Bounds on ground-state correlations in the Hubbard model with correlated hopping on the Bernal bilayer of honeycomb lattices at n = 1

Spin-½ electrons move on an infinite two-dimensional lattice with sites A, B, C and D in each cell. Each cell's bonds, with the far end's cell offset in brackets, are of two types:
  α (in the layers): A–B, C–D, B–A(1,0), D–C(1,0), B–A(0,1), D–C(0,1)
  β (between the layers): B–C
Coordination numbers are 3 for A and D, and 4 for B and C.

  H = Σ_bonds [−t T_ij + κ(X_ij + X_ji)] + Σ_sites U d_i,

with T_ij = Σ_σ (c†_iσ c_jσ + h.c.), n_i = n_i↑ + n_i↓, d_i = n_i↑ n_i↓ and X_ij = Σ_σ (c†_iσ c_jσ + h.c.) n_i,−σ. Here t = 1, κ = −0.5 and U = 2. There is n = 1 electron per site, and e is the ground-state energy per site. What can be proved about ⟨d(B00)⟩ and ⟨n(B00)⟩ and about other local means, in any ground state averaged over the translations and point symmetries of H? Sites are named by position, so B10 is site B of cell (1,0).

Bounds and proved ranges are rounded outwards (lower ends down, upper ends up). Percentages and ratios come from the printed numbers.

Averaging also over spin rotations changes none of the means bounded here. The state's expectation values (moments) have the given density, and obey four more kinds of constraint. Minimizing and maximizing a mean over all symmetric moments that do so is a semidefinite program, whose dual certifies the range.

Positivity: ⟨O†O⟩ ≥ 0 for every O on one bond, and for all linear combinations of the following. Operators are taken from windows: those of radius 0 to 3, counted in bonds, around the sites A00 B00 hold 2, 7, 20 and 37 sites. The largest supplies c_i; b_i. That of radius 1 supplies S_i; {n_i, n_i²}; c_i c_i; c†_i c_j; c_i c_j; ñ_i c_j; S_i c_j; c†_i c_j c_j. Here a pair i, j is a bond; ñ_i = n_i − 1; b_iσ = (2n_i,−σ − 1)c_iσ; S is the spin. Adjoints and all spin components are included. These involve 881 moments and give e ≥ −2.1009.

Energy: a ground state lies below every trial state. Uncorrelated sites, filled at random so as to minimize just the on-site terms, have energy 0. A Hartree–Fock state with no appreciable local spins and about equal densities on equivalent sites gives e ≤ −2.0084. Separate strips holding 6/7 of the bonds, in matrix-product states of bond dimension 50, give e ≤ −1.6316. So the moments' energy is held below −2.0084.

Stationarity: ⟨[H, O]⟩ = 0 for every number-conserving O. A search among O of low degree gave twelve independent equations with no new moments, raising the bound to −2.1004. An example follows. We write S_ij = ½ c†_i σ c_j + h.c. (σ being the Pauli matrices) and R_kij = c†_k↑ c†_k↓ (c_i↓ c_j↑ + c_j↓ c_i↑) + h.c.
O = Σ_σ c†_iσ c_jσ − h.c., with i = B10, j = A10, gives after merging equivalent terms
  −2⟨n(A10)⟩ − 2⟨d(A10)⟩ + 2⟨n(B10)⟩ + 2⟨d(B10)⟩ − 2⟨X(A10,B10)⟩ + 2⟨X(B10,A10)⟩ − ⟨T(A10,C10)⟩ − 0.5⟨X(C10,A10)⟩ − 2⟨T(A10,A11)⟩ − ⟨X(A10,A11)⟩ + 2⟨T(B00,B10)⟩ + ⟨X(B00,B10)⟩ − 0.25⟨n(B10) T(A10,C10)⟩ + ⟨S(B10)·S(A10,C10)⟩ − 0.5⟨R(B10,A10,C10)⟩ − 0.5⟨n(B10) T(A10,A11)⟩ + 2⟨S(B10)·S(A10,A11)⟩ − ⟨R(B10,A10,A11)⟩ + 0.5⟨n(A10) T(B00,B10)⟩ − 2⟨S(A10)·S(B00,B10)⟩ + ⟨R(A10,B00,B10)⟩ = 0.
Without stationarity, the moments found at the lowest and highest ⟨d(B00)⟩ make it −1.46 and 1.49.

Stability: the state is a ground state of H − μN for some chemical potential μ, so ⟨O†[H − μN, O]⟩ ≥ 0. This is imposed for linear combinations of one-site operators from the window of radius 1. Since μ is unknown, they have to conserve N. For Hermitian O it is the sum rule ⟨[O, [H, O]]⟩ ≥ 0, and with Y_ij = Σ_σ (c†_iσ c_jσ + h.c.)(n_i,−σ − n_j,−σ)²:
  O = d(B00) gives 0.75⟨X(A00,B00)⟩ + 5.25⟨X(B00,A00)⟩ − 0.75⟨Y(A00,B00)⟩ + 2⟨X(B00,C00)⟩ − 0.25⟨Y(B00,C00)⟩ ≥ 0;
  O = n(B00) gives 3⟨T(A00,B00)⟩ + 1.5⟨X(A00,B00)⟩ + 1.5⟨X(B00,A00)⟩ + ⟨T(B00,C00)⟩ + ⟨X(B00,C00)⟩ ≥ 0.

The table has the proved ranges as constraints are added, and then as some are weakened again.
constraints | ⟨d(B00)⟩ | ⟨n(B00)⟩ | seconds
single bonds and energy | 0.000 to 0.820 | 0.202 to 1.809 | <0.1
positivity and energy | 0.110 to 0.359 | 0.793 to 1.236 | 6
+ stationarity | 0.171 to 0.292 | 0.922 to 1.124 | 6
+ stability | 0.171 to 0.292 | 0.922 to 1.124 | 5
no energy ceiling | 0.000 to 0.707 | 0.418 to 1.611 | 4
no energy ceiling and no stability | 0.000 to 0.715 | 0.395 to 1.627 | 3
For ⟨d(B00)⟩, stationarity narrows the range by 51%. With no ceiling it is 5.8 times as wide. For ⟨n(B00)⟩, stationarity narrows the range by 54%. With no ceiling it is 5.9 times as wide.

With all constraints, and P_ij = c†_i↑ c†_i↓ c_j↓ c_j↑ + h.c., the proved ranges are these, beside uncertified values.
mean | bonds apart | proved range | best trial state
⟨n(B00)⟩ | 0 | 0.922 to 1.124 | 1.024
⟨n(A00)⟩ | 0 | 0.876 to 1.078 | 0.976
⟨d(B00)⟩ | 0 | 0.171 to 0.292 | 0.262
⟨d(A00)⟩ | 0 | 0.134 to 0.268 | 0.238
⟨T(B00,C00)⟩ | 1 | 0.326 to 1.013 | 0.722
⟨T(A00,B00)⟩ | 1 | 0.883 to 1.034 | 0.994
⟨T(B00,B10)⟩ | 2 | −0.139 to 0.140 | −0.005
⟨T(A00,A01)⟩ | 2 | −0.161 to 0.168 | 0.005
⟨S(B00)·S(C00)⟩ | 1 | −0.215 to 0.066 | −0.049
⟨S(A00)·S(B00)⟩ | 1 | −0.212 to −0.044 | −0.093
⟨S(A00)·S(C00)⟩ | 2 | −0.301 to 0.250 | −0.000006
⟨n(A00) n(B00)⟩ | 1 | 0.776 to 1.015 | 0.876
⟨n(B00) n(C00)⟩ | 1 | 0.668 to 1.273 | 0.984
⟨n(B00) n(B10)⟩ | 2 | 0.732 to 1.359 | 1.049
⟨P(A00,B00)⟩ | 1 | 0.022 to 0.186 | 0.123
⟨P(B00,C00)⟩ | 1 | −0.114 to 0.208 | 0.065

The sign of the spin correlation is antiferromagnetic for ⟨S(A00)·S(B00)⟩, and left open for ⟨S(B00)·S(C00)⟩ and ⟨S(A00)·S(C00)⟩. The energy itself is known to 4.6% of the 2.0084 gained over the uncorrelated sites: −2.1004 ≤ e ≤ −2.0084.